Seven strictly correlated electrons in a row of four model atoms

On a continuous line, the density ρ is a sum of normalized peaks, with weights 2 for exp(−1.5|x|), 2.25 for exp(−2|x − 5|), 1 for exp(−1.5|x − 9|) and 1.75 for exp(−2|x − 11|). Pairs at distance d repel with w = 1/(d + 1). V is the least mean repulsion of any plan, a joint distribution of the seven positions with density ρ.

Bounds on the repulsion are rounded outwards (lower ones down, upper ones up). Gaps come from the printed numbers.

Let N(x) be the mean number to the left of x. For falling, convex w, Seidl's plan is optimal (Colombo, De Pascale and Di Marino): draw t uniformly from (0, 1), and put the electrons where N(x) = t, t + 1, t + 2, t + 3, t + 4, t + 5 and t + 6. It keeps the count in every interval as steady as whole numbers allow. Here the electrons' territories meet at x = 0.00, 2.82, 4.94, 5.74, 9.38 and 10.94.

To bound its energy, cut t into K equal slices. Since w is convex, a pair's mean repulsion in a slice is at least w at its mean distance (Jensen), and at most the chord of w there, drawn across all distances that the positions' ranges allow (w at the least, if they are unbounded). For K = 5, with the chords from unrounded positions:
t | ranges of the positions | mean positions | repulsion ≥ | ≤
0 to 0.2 | −∞ to −1.07, 0.00 to 0.15, 2.82 to 4.14, 4.94 to 5.03, 5.74 to 6.46, 9.38 to 9.86, 10.94 to 11.06 | −1.740, 0.072, 3.713, 4.988, 6.024, 9.606, 11.000 | 4.237 | 4.547
0.2 to 0.4 | −1.07 to −0.61, 0.15 to 0.34, 4.14 to 4.48, 5.03 to 5.14, 6.46 to 8.19, 9.86 to 10.31, 11.06 to 11.20 | −0.815, 0.240, 4.331, 5.085, 7.439, 10.096, 11.128 | 4.404 | 4.520
0.4 to 0.6 | −0.61 to −0.34, 0.34 to 0.61, 4.48 to 4.69, 5.14 to 5.27, 8.19 to 8.74, 10.31 to 10.60, 11.20 to 11.41 | −0.467, 0.466, 4.592, 5.203, 8.506, 10.467, 11.299 | 4.529 | 4.571
0.6 to 0.8 | −0.34 to −0.15, 0.61 to 1.07, 4.69 to 4.83, 5.27 to 5.46, 8.74 to 9.05, 10.60 to 10.80, 11.41 to 11.76 | −0.240, 0.815, 4.761, 5.359, 8.905, 10.706, 11.563 | 4.512 | 4.551
0.8 to 1 | −0.15 to 0.00, 1.07 to 2.82, 4.83 to 4.94, 5.46 to 5.74, 9.05 to 9.38, 10.80 to 10.94, 11.76 to ∞ | −0.072, 1.656, 4.887, 5.587, 9.200, 10.872, 12.265 | 4.264 | 4.560

Averaging over the slices, with the last upper bound standing for V in gap/V:
K | V ≥ | V ≤ | gap/V | time
1 | 4.30 | 6.96 | 60% | 0.02 s
2 | 4.33 | 5.10 | 17% | 0.03 s
5 | 4.3892 | 4.5498 | 3.6% | 0.07 s
20 | 4.4039 | 4.4218 | 0.41% | 0.2 s
100 | 4.40564 | 4.40743 | 0.041% | 1 s
500 | 4.405789 | 4.406020 | 0.0052% | 6 s

The dual certificate is the Kantorovich potential u, whose slope at x is the leftward force from the other electrons when one is at x. With u(−∞) = 0, uncertified and from unrounded positions:
x | ρ | N(x) | the others | u′ | u
−3 | 0.017 | 0.011 | 0.0, 3.0, 4.9, 5.8, 9.4, 10.9 | 0.12 | 0.75
−2 | 0.075 | 0.050 | 0.0, 3.5, 5.0, 5.9, 9.5, 11.0 | 0.17 | 0.89
−1 | 0.33 | 0.223 | 0.2, 4.2, 5.0, 6.6, 9.9, 11.1 | 0.29 | 1.12
0 | 1.5 | 1.000 | −6.6, 2.8, 4.9, 5.7, 9.4, 10.9 | 0.12 | 1.42
1 | 0.34 | 1.777 | −0.2, 4.8, 5.4, 9.0, 10.8, 11.7 | −0.11 | 1.29
2 | 0.080 | 1.953 | 0.0, 4.9, 5.7, 9.3, 10.9, 12.5 | 0.03 | 1.26
3 | 0.058 | 2.010 | −3.1, 0.0, 4.9, 5.8, 9.4, 10.9 | 0.13 | 1.35
4 | 0.31 | 2.150 | −1.3, 0.1, 5.0, 6.2, 9.7, 11.0 | 0.32 | 1.57
5 | 2.3 | 3.126 | −1.4, 0.1, 3.9, 6.1, 9.7, 11.0 | 0.01 | 1.92
6 | 0.31 | 4.103 | −1.5, 0.1, 3.8, 5.0, 9.6, 11.0 | −0.31 | 1.61
7 | 0.079 | 4.255 | −0.9, 0.2, 4.3, 5.1, 10.0, 11.1 | −0.12 | 1.40
8 | 0.18 | 4.361 | −0.7, 0.3, 4.4, 5.1, 10.2, 11.2 | 0.01 | 1.35
9 | 0.78 | 4.766 | −0.2, 1.0, 4.8, 5.4, 10.8, 11.7 | 0.10 | 1.42
10 | 0.40 | 5.257 | −0.9, 0.2, 4.3, 5.1, 7.0, 11.1 | 0.10 | 1.50
11 | 1.8 | 6.100 | −1.5, 0.1, 3.8, 5.0, 6.0, 9.6 | −0.25 | 1.57
12 | 0.25 | 6.876 | −0.1, 1.4, 4.9, 5.5, 9.2, 10.9 | −0.33 | 1.19
13 | 0.034 | 6.983 | 0.0, 2.5, 4.9, 5.7, 9.3, 10.9 | −0.19 | 0.93

Moving the peaks, with their shapes fixed (K = 200):
centres | V ≥ | V ≤
0, 2.5, 4.5, 5.5 | 6.41114 | 6.41211
0, 3.75, 6.75, 8.25 | 5.14935 | 5.15017
0, 7.5, 13.5, 16.5 | 3.57251 | 3.57321
0, 10, 18, 22 | 3.11740 | 3.11822